Two-electron density-matrix bounds for sulfine (H₂CSO) with its H1–C–S–O dihedral at 125°, (6e, 6o)

The model geometry is planar Cs, with these bond lengths in Å: C–S 1.62; S–O 1.49; C–H1 1.09; C–H2 1.09. Angles: O–S–C 115°, H1–C–S 117°, H2–C–S 123°. Dihedral: H1–C–S–O 180°. From there the two halves turn rigidly about C–S, until the dihedral H1–C–S–O is 125°. H is the Coulomb Hamiltonian of 6 electrons in the 6 natural orbitals of a singlet CASSCF/cc-pVDZ solution, with 13 inner orbitals kept full. This finite model is defined by its integrals in double precision, and its lower bounds say nothing about the continuum.

Orbitals (main atomic weights):
1: σ(C–H2); H2 1s 36%, C 2p 29%, C 2s 27%
2: σ(C–S); C 2p 45%, S 3p 34%
3: mixed; C 2p 52%, O 2p 23%
4: π*(C–S, S–O); C 2p 45%, S 3p 36%
5: σ*(C–S); S 3p 30%, C 2s 27%, C 2p 15%
6: σ*(C–H2); H2 1s 45%, C 2p 36%

The determinant Φ with occupations |222000⟩ lies at −511.2818 hartree. E is H's lowest singlet eigenvalue, in millihartree (mEh) from there, and −E will be called the correlation energy. How closely does each positivity condition bound E, and what does it forbid?

Energy bounds are rounded outwards (lower ones down, upper ones up). The gaps and percentages that follow come from the printed numbers, and are rounded down where marked ≥.

⟨H⟩ is linear in the one- and two-electron density matrices (the moments), so its minimum under conditions that every state obeys is a lower bound, here certified in interval arithmetic. The minimizing moments are called the optimum. With annihilators a, occupations n = a†a and their total N, ⟨B†B⟩ ≥ 0 for any linear combination B of monomials aa (D), a†a† (Q) or a†a (G). For aaa (T1) or a†aa (T2), the three-electron terms cancel in ⟨B†B + BB†⟩ ≥ 0. The moments are spin-invariant, and obey the sum rules ⟨X(N − 6)⟩ = ⟨XS_z⟩ = 0 for X = 1 or a†a. So the 6 electrons form 6 singlet and 9 triplet pairs, as do the 6 holes. The 372 distinct moments fill blocks of these sizes.
operators | size
D, Q, spin 0 | 21
D, Q, spin 1 | 15
G, spin 0 | 36
G, spin 1 | 36
T1, spin 1/2 | 70
T1, spin 3/2 | 20
T2, spin 1/2 | 216
T2, spin 3/2 | 90

H couples Φ by V = 127 mEh to a function with occupations |220200⟩ that lies Δ = 351 above it, so those two alone reach about Δ/2 − √(V² + Δ²/4) = −41. Full CI (175 singlet functions) gives a state Ψ with the leading weights |222000⟩ 0.903, |220200⟩ 0.069, |211110⟩ 0.0066, |121110⟩ 0.0028, |211101⟩ 0.0024, |022002⟩ 0.0022 and occupations 1.980, 1.977, 1.845, 0.155, 0.024, 0.019. Ψ proves E ≤ −85.9431 and is numerically exact, so a lower bound's gap to that is its own slack. Among cheaper upper bounds, CISD (55 functions) gives −81.5, CISDT (120 functions) gives −81.6 and CISDTQ (165 functions) gives −85.892.

In the ladder, Pauli caps each spin orbital at one electron. An eigenvalue is the least value of a condition's mean square over B with coefficients of norm 1, and the last column has those below −10⁻⁵ of the next two conditions, at each optimum.
conditions | E ≥ | gap | gap over −E | seconds | eigenvalues
D | −1897 | 1811.0569 | 2107% | 0.1 | Q −2.0, G −5.9
D+Pauli | −1177 | 1091.0569 | 1270% | 0.1 | Q −1.0, G −3.3
DQ | −320 | 234.0569 | 272% | 0.1 | G −0.87, T1 −0.19
DG | −94.54 | 8.5969 | 10% | 0.2 | Q −0.036, T1 −0.033
DQG | −91.73 | 5.7869 | 6.7% | 0.3 | T1 −0.0051, T2 −0.0084
DQG+T1 | −87.165 | 1.2219 | 1.4% | 0.4 | T2 −0.0020
DQG+T2 | −86.1322 | 0.1891 | 0.22% | 2.2 | –
DQG+T1+T2 | −86.1311 | 0.1880 | 0.22% | 2.4 | –

D alone lets orbital 1 [σ(C–H2)] hold 2.92 electrons, and Pauli closes 40% of the D gap.

The D+Pauli optimum violates Q, for example on orbitals 1 [σ(C–H2)] and 2 [σ(C–S)]. Take B₁ = a†₂↑a†₂↓ and B₂ = a†₁↑a†₁↓.
rounded mean of | Ψ | D+Pauli
B₁†B₁ = (1−n₂↑)(1−n₂↓) = 1 − n₂↑ − n₂↓ + n₂↑n₂↓ | 0.005 | −0.073
B₂†B₂ = (1−n₁↑)(1−n₁↓) = 1 − n₁↑ − n₁↓ + n₁↑n₁↓ | 0.006 | −0.279
B₁†B₂ = a₂↓a₂↑a†₁↑a†₁↓ = a†₁↑a†₁↓a₂↓a₂↑ | 0.002 | −0.799
The last column's −0.279 for B₂ is already impossible, and the cross term makes it worse. For B = B₁ + B₂, ⟨B†B⟩ = −0.073 − 0.279 − 2×0.799 = −1.950, against 0.015 in Ψ. In all, Q closes 79% of the D+Pauli gap. Imposing this 2×2 block alone gives E ≥ −1015, or 19% of the gain from Q. All of Q on these 2 orbitals gives E ≥ −800, or 44% of that gain.

The DQ optimum violates G, for example on orbitals 2 [σ(C–S)], 3 [mixed], 4 [π*(C–S, S–O)] and 5 [σ*(C–S)]. Take B₁ = a†₄↑a₃↑, B₂ = a†₃↓a₄↓ and B₃ = a†₂↑a₅↑.
rounded mean of | Ψ | DQ
B₁†B₁ = n₃↑(1−n₄↑) = n₃↑ − n₃↑n₄↑ | 0.921 | 0.911
B₂†B₂ = (1−n₃↓)n₄↓ = n₄↓ − n₃↓n₄↓ | 0.076 | 0.089
B₃†B₃ = (1−n₂↑)n₅↑ = n₅↑ − n₂↑n₅↑ | 0.007 | 0.075
B₁†B₂ = a†₃↑a₄↑a†₃↓a₄↓ = a†₃↑a†₃↓a₄↓a₄↑ | −0.254 | −0.289
B₁†B₃ = a†₃↑a₄↑a†₂↑a₅↑ = −a†₂↑a†₃↑a₅↑a₄↑ | −0.027 | −0.191
B₂†B₃ = a†₄↓a₃↓a†₂↑a₅↑ = −a†₂↑a†₄↓a₅↑a₃↓ | 0.009 | −0.003
For B = B₁ + 2B₂ + 2B₃, the last column gives ⟨B†B⟩ = 0.911 + 4×0.089 + 4×0.075 − 4×0.289 − 4×0.191 − 8×0.003 = −0.377, against 0.201 in Ψ. In all, G closes 98% of the DQ gap. Imposing this 3×3 block alone gives E ≥ −315, or 2.2% of the gain from G. All of G on these 4 orbitals gives E ≥ −272.0, or 21% of that gain.

The DG optimum violates Q, for example on orbitals 1 [σ(C–H2)], 3 [mixed] and 4 [π*(C–S, S–O)]. Take B₁ = a†₄↑a†₄↓, B₂ = a†₃↑a†₃↓ and B₃ = a†₁↑a†₁↓.
rounded mean of | Ψ | DG
B₁†B₁ = (1−n₄↑)(1−n₄↓) = 1 − n₄↑ − n₄↓ + n₄↑n₄↓ | 0.916 | 0.914
B₂†B₂ = (1−n₃↑)(1−n₃↓) = 1 − n₃↑ − n₃↓ + n₃↑n₃↓ | 0.071 | 0.081
B₃†B₃ = (1−n₁↑)(1−n₁↓) = 1 − n₁↑ − n₁↓ + n₁↑n₁↓ | 0.006 | 0.007
B₁†B₂ = a₄↓a₄↑a†₃↑a†₃↓ = a†₃↑a†₃↓a₄↓a₄↑ | −0.254 | −0.266
B₁†B₃ = a₄↓a₄↑a†₁↑a†₁↓ = a†₁↑a†₁↓a₄↓a₄↑ | −0.015 | −0.062
B₂†B₃ = a₃↓a₃↑a†₁↑a†₁↓ = a†₁↑a†₁↓a₃↓a₃↑ | 0.005 | −0.006
For B = B₁ + 3B₂ + 3B₃, the last column gives ⟨B†B⟩ = 0.914 + 9×0.081 + 9×0.007 − 6×0.266 − 6×0.062 − 18×0.006 = −0.370, against 0.085 in Ψ. In all, Q closes 33% of the DG gap. Imposing this 3×3 block alone gives E ≥ −93.90, or 23% of the gain from Q. All of Q on these 3 orbitals gives E ≥ −93.74, or 28% of that gain.

The DQG optimum violates T1, for example on orbitals 1 [σ(C–H2)], 3 [mixed] and 4 [π*(C–S, S–O)]. Take B₁ = a₃↑a₁↓a₁↑ and B₂ = a₄↓a₄↑a₃↑ (braces are anticommutators).
rounded mean of | Ψ | DQG
{B₁†, B₁} = n₁↑n₁↓n₃↑ + (1−n₁↑)(1−n₁↓)(1−n₃↑) = 1 − n₁↑ − n₁↓ − n₃↑ + n₁↑n₁↓ + n₁↑n₃↑ + n₁↓n₃↑ | 0.9121 | 0.9107
{B₂†, B₂} = n₃↑n₄↑n₄↓ + (1−n₃↑)(1−n₄↑)(1−n₄↓) | 0.0006 | 0.0002
{B₁†, B₂} = [n₃↑ + (1−n₃↑)]a†₁↑a†₁↓a₄↓a₄↑ = a†₁↑a†₁↓a₄↓a₄↑ | −0.0150 | −0.0342
In the last column the cross term's size exceeds the Cauchy–Schwarz limit √(0.9107×0.0002) = 0.0135. For B = B₁ + 17B₂, ⟨B†B + BB†⟩ = 0.9107 + 289×0.0002 − 34×0.0342 = −0.1943, against 0.5755 in Ψ. In all, T1 closes 79% of the DQG gap. Imposing this 2×2 block alone gives E ≥ −91.67, or 1.3% of the gain from T1. All of T1 on these 3 orbitals gives E ≥ −91.56, or 3.7% of that gain.

The DQG optimum violates T2, for example on orbitals 2 [σ(C–S)], 3 [mixed], 4 [π*(C–S, S–O)] and 5 [σ*(C–S)]. Take B₁ = a†₂↓a₃↓a₃↑ and B₂ = a†₅↓a₄↑a₃↓.
rounded mean of | Ψ | DQG
{B₁†, B₁} = (1−n₂↓)n₃↑n₃↓ + n₂↓(1−n₃↑)(1−n₃↓) = n₂↓ − n₂↓n₃↑ − n₂↓n₃↓ + n₃↑n₃↓ | 0.0759 | 0.0831
{B₂†, B₂} = n₃↓n₄↑(1−n₅↓) + (1−n₃↓)(1−n₄↑)n₅↓ | 0.0035 | 0.0000
{B₁†, B₂} = −[n₃↓ + (1−n₃↓)]a†₃↑a†₅↓a₄↑a₂↓ = −a†₃↑a†₅↓a₄↑a₂↓ | 0.0093 | 0.0108
In the last column B₂ has a mean square of about zero, which by Cauchy–Schwarz leaves no room for such a cross term. For B = B₁ − 5B₂, ⟨B†B + BB†⟩ = 0.0831 + 25×0.0000 − 10×0.0108 = −0.0249, against 0.0704 in Ψ. In all, T2 closes 97% of the DQG gap. Imposing this 2×2 block alone gives E ≥ −91.68, or 0.9% of the gain from T2. All of T2 on these 4 orbitals gives E ≥ −91.46, or 4.8% of that gain.

The DQG+T1 optimum violates T2, for example on orbitals 1 [σ(C–H2)], 2 [σ(C–S)], 3 [mixed], 5 [σ*(C–S)] and 6 [σ*(C–H2)]. Take B₁ = a†₅↓a₆↑a₁↑, B₂ = a†₅↓a₅↑a₂↑, B₃ = a†₃↓a₃↑a₂↑ and B₄ = a†₁↓a₂↑a₁↑, with {B₁†, B₃} = 0.
rounded mean of | Ψ | DQG+T1
{B₁†, B₁} = n₁↑(1−n₅↓)n₆↑ + (1−n₁↑)n₅↓(1−n₆↑) = n₅↓ − n₁↑n₅↓ + n₁↑n₆↑ − n₅↓n₆↑ | 0.00566 | 0.00619
{B₂†, B₂} = n₂↑n₅↑(1−n₅↓) + (1−n₂↑)(1−n₅↑)n₅↓ | 0.00457 | 0.00438
{B₃†, B₃} = n₂↑n₃↑(1−n₃↓) + (1−n₂↑)(1−n₃↑)n₃↓ | 0.00403 | 0.00381
{B₄†, B₄} = n₁↑(1−n₁↓)n₂↑ + (1−n₁↑)n₁↓(1−n₂↑) | 0.00244 | 0.00238
{B₁†, B₂} = [(1−n₅↓) + n₅↓]a†₁↑a†₆↑a₅↑a₂↑ = a†₁↑a†₆↑a₅↑a₂↑ | −0.00375 | −0.00390
{B₁†, B₄} = [n₁↑ + (1−n₁↑)]a†₁↓a†₆↑a₅↓a₂↑ = a†₁↓a†₆↑a₅↓a₂↑ | −0.00164 | −0.00180
{B₂†, B₃} = [n₂↑ + (1−n₂↑)]a†₃↓a†₅↑a₅↓a₃↑ = a†₃↓a†₅↑a₅↓a₃↑ | 0.00128 | 0.00162
{B₂†, B₄} = −[n₂↑ + (1−n₂↑)]a†₁↓a†₅↑a₅↓a₁↑ = −a†₁↓a†₅↑a₅↓a₁↑ | 0.00096 | 0.00089
{B₃†, B₄} = −[n₂↑ + (1−n₂↑)]a†₁↓a†₃↑a₃↓a₁↑ = −a†₁↓a†₃↑a₃↓a₁↑ | 0.00187 | 0.00219
For B = B₁ + B₂ − B₃ + B₄, the last column gives ⟨B†B + BB†⟩ = 0.00619 + 0.00438 + 0.00381 + 0.00238 − 2×0.00390 − 2×0.00180 − 2×0.00162 + 2×0.00089 − 2×0.00219 = −0.00048, against 0.00154 in Ψ. In all, T2 closes 85% of the DQG+T1 gap. Imposing this 4×4 block alone gives E ≥ −87.148, or 1.6% of the gain from T2. All of T2 on these 5 orbitals gives E ≥ −87.044, or 12% of that gain.

The optima's moments, here and above, are uncertified. In this selection, n with no arrow counts both spins, and S is an orbital's spin.
rounded mean of | Ψ | DQG+T1+T2 | DQG+T1 | DQG | DQ
n₁ | 1.980 | 1.980 | 1.979 | 1.976 | 1.857
n₂ | 1.977 | 1.977 | 1.975 | 1.975 | 1.848
n₃ | 1.845 | 1.846 | 1.845 | 1.834 | 1.822
n₄ | 0.155 | 0.155 | 0.156 | 0.167 | 0.178
n₅ | 0.024 | 0.024 | 0.025 | 0.025 | 0.150
n₆ | 0.019 | 0.019 | 0.020 | 0.023 | 0.144
a†₄↑a†₄↓a₃↓a₃↑ | −0.254 | −0.254 | −0.254 | −0.265 | −0.289
a†₅↑a†₅↓a₂↓a₂↑ | −0.050 | −0.051 | −0.052 | −0.056 | −0.069
a†₆↑a†₆↓a₁↓a₁↑ | −0.050 | −0.050 | −0.049 | −0.058 | −0.064
S₃·S₄ | −0.006 | −0.006 | −0.006 | −0.003 | 0.000
S₄·S₅ | −0.005 | −0.005 | −0.005 | −0.006 | 0.001

So −86.1311 ≤ E ≤ −85.9431. CISD provably holds at least 81.5/91.73 ≥ 88.8% of the correlation energy by DQG, and 81.5/86.1311 ≥ 94.6% by DQG+T1+T2.